The lowest energy per electron in the attractive Hubbard model on the triangular bilayer

Spin-½ electrons move on an infinite two-dimensional lattice with sites A and B in each cell. Each cell's bonds, with the far end's cell offset in brackets, are of two types:
  α: A–A(1,0), B–B(1,0), A–A(0,1), B–B(0,1), A–A(1,1), B–B(1,1), with t = 1
  β (between the layers): A–B, with t = 0.5
Each site has seven bonds.

  H = −Σ_bonds t T_ij + Σ_sites U d_i,

with T_ij = Σ_σ (c†_iσ c_jσ + h.c.), n_i = n_i↑ + n_i↓ and d_i = n_i↑ n_i↓. Here U = −8. What is the least x = x_c for which H + xN ≥ 0 at every electron number N? Then −x_c is the infimum of the energy per electron.

Bounds are rounded outwards (lower ones down, upper ones up), and Lanczos's values of Δ up; a tiny safety margin can shift even round values. Percentages come from the printed bounds.

A lower bound on x_c. A pair of energy Δ shows that x_c ≥ −Δ/2. At wave vector k the one-electron levels solve ε² + (4 cos k₁ + 4 cos k₂ + 4 cos(k₁ + k₂))ε + 5.75 + 4 cos k₁ + 4 cos k₂ + 2 cos 2k₁ + 4 cos(k₁ + k₂) + 4 cos(k₁ − k₂) + 2 cos 2k₂ + 4 cos(2k₁ + k₂) + 4 cos(k₁ + 2k₂) + 2 cos(2k₁ + 2k₂) = 0. Apply c†_A↑ c†_A↓ + c†_B↑ c†_B↓, summed over the cells R with phase exp(ik·R) at k = (0, 0), to the empty lattice. Lanczos's recursion from this state has the diagonal elements −8, −3.84, −5608/1925, −6980/2387, ≈−3.1368 and squared couplings 25, 23.6544, 158875/5929, ≈26.736. Numbers marked ≈ are rounded from exact fractions, which the later steps use. Two vectors give Δ = −5.92 − √(4.3264 + 25) ≤ −11.3353, and further ones −12.2521, −12.6336 and −12.8368.
A larger basis has every configuration, up to translation, that H reaches in a few steps from a pair within one site. With 112 of them, the lowest Δ is about −12.692 at k = (0, 0), −11.057 at (0, π/2), −9.094 at (0, π), −11.911 at (π/3, −π/3), −10.117 at (2π/3, −2π/3), −8.732 at (2π/3, 2π/3) and −9.187 at (π, π/2). At k = (0, 0) the proved bounds are:
steps | configurations | x_c is at least
1 | 16 | 5.6761
2 | 52 | 6.1534
3 | 112 | 6.3461
4 | 196 | 6.4418
6 | 436 | 6.5220
8 | 772 | 6.5489
One electron at k = (0, 0) has energy at most −6.5000, so x_c ≥ 6.5, which is no better.

An upper bound. Spread the terms of one cell of H + xN over equivalent places in a cluster operator h, or in several (I, II, …). The whole is then a positive sum of symmetric copies of these, so if the empty state is lowest in each, it is an exact ground state. The table has the least x for which this was proved, with each type of term's total shared equally and with the shares optimized. In equal sharing, each of several clusters counts once for every symmetric copy that it has per cell. All sites are equivalent. Sites are named by position, so B10 is site B of cell (1,0).
row | sites | bonds | equal weights | optimized | excess over 6.5489 | seconds
(a) | A00 A01; A00 B00 | 1α; 1β | 9.281 | 8.801 | 34% | <0.1
(b) | A00 B00 A01 | 1α 1β | 11.241 | 8.457 | 29% | <0.1
(c) | A00 B00 A01 A11 | 3α 1β | 9.687 | 7.970 | 22% | <0.1
(d) | A00 B00 A01 A10 A11 | 5α 1β | 9.154 | 7.728 | 18% | 0.1
(e) | A00 B00 A01 B01 A11 B11 | 6α 3β | 7.899 | 7.899 | 21% | 0.2
(f) | A00 A01 B01 A02 A11 A12 | 7α 1β | 8.907 | 7.577 | 16% | 0.3
(g) | A00 B00 A01 B01 A10 A11 B11 | 8α 3β | 8.265 | 7.638 | 17% | 1
(h) | A00 A01 A10 A11 B11 A12 A21 | 9α 1β | 8.831 | 7.461 | 14% | 0.9
(i) | A00 A01 A10 A11 B11 A12 A21 A22 | 12α 1β | 8.554 | 7.369 | 13% | 3

Row (a), with sites numbered from 1 as listed, has bonds α 12 in I and β 12 in II. At x = 8.81, take
  h on I = −6 T_12 − 14.769(d_1 + d_2)/2 + 16.263(n_1 + n_2)/2.
  h on II = −0.5 T_12 − 1.231(d_1 + d_2)/2 + 1.357(n_1 + n_2)/2.
With 1, 2, … electrons the lowest levels are all positive: about 2.13, 0.02, 11.01, 17.76 on I; 0.18, 0.003, 0.92, 1.48 on II. So x_c ≤ 8.81. The table's 8.801 has a separate certificate, not shown, with less rounded coefficients.

Row (b) has bonds α 13, β 12. At x = 8.46, take
  h = −6 T_13 − 0.5 T_12 − 10.433 d_1 + 0.166 d_2 − 5.733 d_3 + 9.675 n_1 + 0.056 n_2 + 7.189 n_3.
The levels are all positive: about 0.002, 0.005, 0.16, 0.41, 11.37, 17.84. So x_c ≤ 8.46. The table's 8.457 has a separate certificate.

Row (d) has bonds α 13 14 15 35 45, β 12. At x = 7.73, take
  h = −3.031(T_13 + T_14)/2 − 1.678 T_15 − 1.291(T_35 + T_45)/2 − 0.5 T_12 − 8.03 d_1 + 0.338 d_2 − 4.541(d_3 + d_4)/2 − 3.767 d_5 + 6.993 n_1 + 0.081 n_2 + 4.783(n_3 + n_4)/2 + 3.603 n_5.
The levels are all positive: about 0.002, 0.002, 0.17, 0.61, 2.43, 2.99, 5.96, 7.02, 13.01, 14.92. So x_c ≤ 7.73. The table's 7.728 has a separate certificate.

Row (f) has bonds α 12 15 24 25 26 46 56, β 23. At x = 7.58, take
  h = −2.731(T_12 + T_24)/2 − 0.309(T_15 + T_46)/2 − 2.74(T_25 + T_26)/2 − 0.22 T_56 − 0.5 T_23 − 3.01(d_1 + d_4)/2 − 9.234 d_2 + 0.028 d_3 − 3.784(d_5 + d_6)/2 + 3.197(n_1 + n_4)/2 + 7.902 n_2 + 0.235 n_3 + 3.826(n_5 + n_6)/2.
The levels are all positive: about 0.13, 0.002, 0.29, 0.59, 1.77, 2.12, 3.46, 3.85, 5.44, 5.85, 12.24, 14.32. So x_c ≤ 7.58. The table's 7.577 has a separate certificate.

Row (i) is best, and equal weights reach only 7.899. Result: 6.5489 ≤ x_c ≤ 7.369. So no larger complex can lie more than 0.8201 per electron below the best of the trial states. The upper bound comes from row (i), by a separate certificate that is not shown.